Random isotopes in a harmonic Cairo pentagonal lattice: the zero-point energy

Atoms of mass 1 on the infinite Cairo pentagonal lattice have one displacement x each. An A site (1/3 of all) has 4 AB bonds, and a B site has 2 AB bonds and 1 BB bond. A bond costs ½K(x_i − x_j)², with K = 2 (AB) and 1 (BB). Independently, with probability 1/5, each B atom has its mass multiplied by 2.
Bound the quantum ground-state energy per atom, e, with ħ = 1.

Bounds and ranges, including those in percent, are rounded outwards (lower ends down, upper ends up). Gaps and other percentages come from the printed bounds.

Let ξ = 1 or 1/2 be the factor on a B atom's inverse mass, so that ξ_k = ⟨ξᵏ⟩ = 0.9, 0.85, 0.825, 13/16. With D the force-constant matrix in mass-weighted coordinates, e = ½ tr √D per atom. This is 1.1563846 to 1.1564246 if every ξ = 1, and 0.9501654 to 0.9502011 if every ξ = 1/2. It is jointly concave in the ξ's and, as a trace norm, jointly convex in their square roots. By Jensen's inequality, the uniform crystal with ξ = 0.9 gives e ≤ 1.120083, and that with ξ = 0.8862 ≤ ⟨√ξ⟩² gives e ≥ 1.114879. With Φ the force constants, D has the spectrum of D′ = √Φ M⁻¹ √Φ, which is linear in the ξ's. Raising one ξ lowers D′^(−1/2), and with it the slope of e in any other, so e is also concave in the probability. Two pure domains thus give e ≥ 4/5 × 1.1563846 + 1/5 × 0.9501654 ≥ 1.115140.

At most μ₀ = 1 mode per atom can have ω > 0. The moments μ_k = tr Dᵏ per atom are sums over closed walks on the atoms. Staying has the weight 8/m on A and 5/m on B, and stepping along a bond −K/m. Using one B atom j times brings a factor ξ_j:
μ₁ = 8/3 + (10/3)ξ₁ = 17/3
μ₂ = 64/3 + (32/3)ξ₁ + (50/3)ξ₂ + (2/3)ξ₁² = 45.64
μ₃ = 512/3 + 128ξ₁ + 80ξ₂ + (250/3)ξ₃ + 10ξ₁ξ₂ = 6454/15
μ₄ = 4096/3 + (4096/3)ξ₁ + (2816/3)ξ₂ + 128ξ₁² + (1600/3)ξ₃ + (64/3)ξ₁ξ₂ + (1250/3)ξ₄ + (200/3)ξ₁ξ₃ + 34ξ₂² = 654691/150

Now 2e sums ω over the modes, and μ_k sums ω²ᵏ. By Hölder's inequality, e ≤ ½√(μ₀μ₁) ≤ 1.1903 and e ≥ ½√(μ₁³/μ₂) ≥ 0.9983. Polynomials that are nonnegative for ω ≥ 0 and have no odd power beyond ω, summed over the modes, do better:
(ω − 1.5)²(ω − 3)²(ω² + 9ω + 24.75) = ω⁶ − 27ω⁴ + 379.6875ω² − 820.125ω + 501.1875 ≥ 0, so 1640.25e ≤ 501.1875μ₀ + 379.6875μ₁ − 27μ₂ + μ₃, or e ≤ 1.1284.
ω(ω − 2)²(ω − 3)²(31ω³ + 310ω² + 1111ω + 1500) = 31ω⁸ − 842ω⁶ + 8623ω⁴ − 50004ω² + 54000ω ≥ 0, so 108000e ≥ 50004μ₁ − 8623μ₂ + 842μ₃ − 31μ₄, or e ≥ 1.0813.

Such polynomials with n double roots need the moments up to μ_2n, and the best roots are Gauss nodes. The moments are exact, from an expansion in the fluctuations of ξ with the listed number of terms.
n | μ_2n/μ_(2n−1) | terms | e ≥ | e ≤ | gap/upper bound | seconds from n − 1 to n
2 | 10.1 | 87 | 1.091 | 1.127 | 3.2% | 0.002
3 | 10.7 | 312 | 1.1047 | 1.1190 | 1.3% | 0.002
4 | 10.9 | 1085 | 1.1105 | 1.1171 | 0.59% | 0.004
5 | 11.0 | 3594 | 1.1124 | 1.1162 | 0.34% | 0.008
6 | 11.1 | 11762 | 1.11355 | 1.11585 | 0.21% | 0.02
8 | 11.2 | 117315 | 1.11447 | 1.11553 | 0.095% | 0.3
10 | 11.3 | 1123521 | 1.11484 | 1.11541 | 0.051% | 3
11 | 11.3 | 3444474 | 1.114955 | 1.115372 | 0.037% | 12
The moments haven't caught up with the lower bound from uniform crystals, and 1.115140 ≤ e ≤ 1.115372.

The random mixture lies at most 0.021% above two pure domains. At other probabilities, with n = 10 or the domains for the lower bound:
probability | μ₁ | μ₂ | e ≥ | e ≤ | excess over domains
0.1 | 35/6 | 47.485 | 1.135762 (domains) | 1.135974 | at most 0.019%
0.25 | 67/12 | 44.71875 | 1.104829 (domains) | 1.105114 | at most 0.026%
0.5 | 31/6 | 40.125 | 1.05327 (domains) | 1.05361 | at most 0.032%
0.75 | 4.75 | 3413/96 | 1.001720 (domains) | 1.002020 | at most 0.030%
0.9 | 4.5 | 19691/600 | 0.970787 (domains) | 0.971020 | at most 0.024%